A particle in a convex quadrilateral

The vertices are A(0, 0), B(5, 0), C(7, 3) and D(2, 4). Bound the lowest eigenvalue λ of the continuum −∇² with hard walls.

Bounds are rounded outwards (lower ones down, upper ones up), and mean energies are rounded up. Gaps and errors come from the printed bounds.

Each side has a linear function d that vanishes on it, and a point's distance from it is d/|∇d|.

side | function | length | value at (3, 2) | length/distance
AB | d₁ = y | 5 | 2 | 5/2
BC | d₂ = 2y + 15 − 3x | √13 | 10 | 13/10
CD | d₃ = 22 − x − 5y | √26 | 9 | 26/9
DA | d₄ = 2x − y | 2√5 | 4 | 5/2

The area is S = 18.5, the perimeter P = 18.177, and the last column adds up to Q = 9.1889. As 11d₁ + 2d₃ + d₄ = 44, the inradius is R ≤ 44/(11 + 2√26 + √5) ≤ 1.878. With j = 2.4048255… the first zero of J₀, the classical inequalities for convex regions give:

name | inequality | bound
Hersch | λ ≥ (π/2R)² | 0.6995
Makai | λ ≥ (πP/4S)² | 0.5954
Faber–Krahn | λ ≥ πj²/S | 0.9820
Pólya–Szegő | λ ≤ j²Q/2S | 1.437
Pólya | λ ≤ (πP/2S)² | 2.382

Next, |∇ψ|² = (1/10)(∂xψ + 3∂yψ)² + (1/10)(3∂xψ − ∂yψ)². The longest chords in these directions are (4/3)×(1, 3) (between D and (2/3, 0)) and (17/11)×(3, −1) (between D and (73/11, 27/11)). On a chord t×v, the squared derivative along v costs at least π²/t², so λ ≥ π²(9/160 + 121/2890) ≥ 0.9683.

Barta's bound is the infimum of −∇²φ/φ for a positive φ. With φ = d₁^0.8 d₂^0.4 d₃^0.8 d₄^0.7 that ratio is

0.16/d₁² + 3.12/d₂² + 4.16/d₃² + 1.05/d₄² − 1.28/(d₁d₂) + 6.4/(d₁d₃) + 1.12/(d₁d₄) + 4.48/(d₂d₃) + 4.48/(d₂d₄) − 3.36/(d₃d₄).

Exact Bernstein coefficients on 15 triangles show it to be at least 0.678. At (3.3, 1.9), where d = (1.9, 8.9, 9.2, 4.7), it is 0.6804. This bound is below Faber–Krahn's.

Crouzeix–Raviart elements prove λ₂ ≥ 2.35, so Temple's bound is mean − variance/(2.35 − mean). The trial states are d₁d₂d₃d₄ times a polynomial. The mean energy and variance below belong to the polynomial that is best for Temple, and Rayleigh's upper bound has its own.

degree | terms | mean | variance | Temple | Rayleigh | gap/Rayleigh | time
0 | 1 | 1.226 | 0.438 | 0.836 | 1.226 | 32% | 7 ms
1 | 3 | 1.219 | 0.403 | 0.862 | 1.219 | 29% | 8 ms
2 | 6 | 1.168 | 0.0577 | 1.119 | 1.165 | 3.9% | 10 ms
4 | 15 | 1.216 | 0.0832 | 1.142 | 1.162 | 1.7% | 20 ms
6 | 28 | 1.2755 | 0.134 | 1.150 | 1.162 | 1.0% | 30 ms
8 | 45 | 1.2523 | 0.1086 | 1.1533 | 1.161494 | 0.71% | 50 ms

Lehmann–Goerisch with 451 quintic finite-element functions gives 1.161430 ≤ λ ≤ 1.161431. Measured from the latter, Temple's error at degree 8 is about 130 times Rayleigh's. At B, with 123.7°, ψ grows as r^1.46, but these polynomials as r².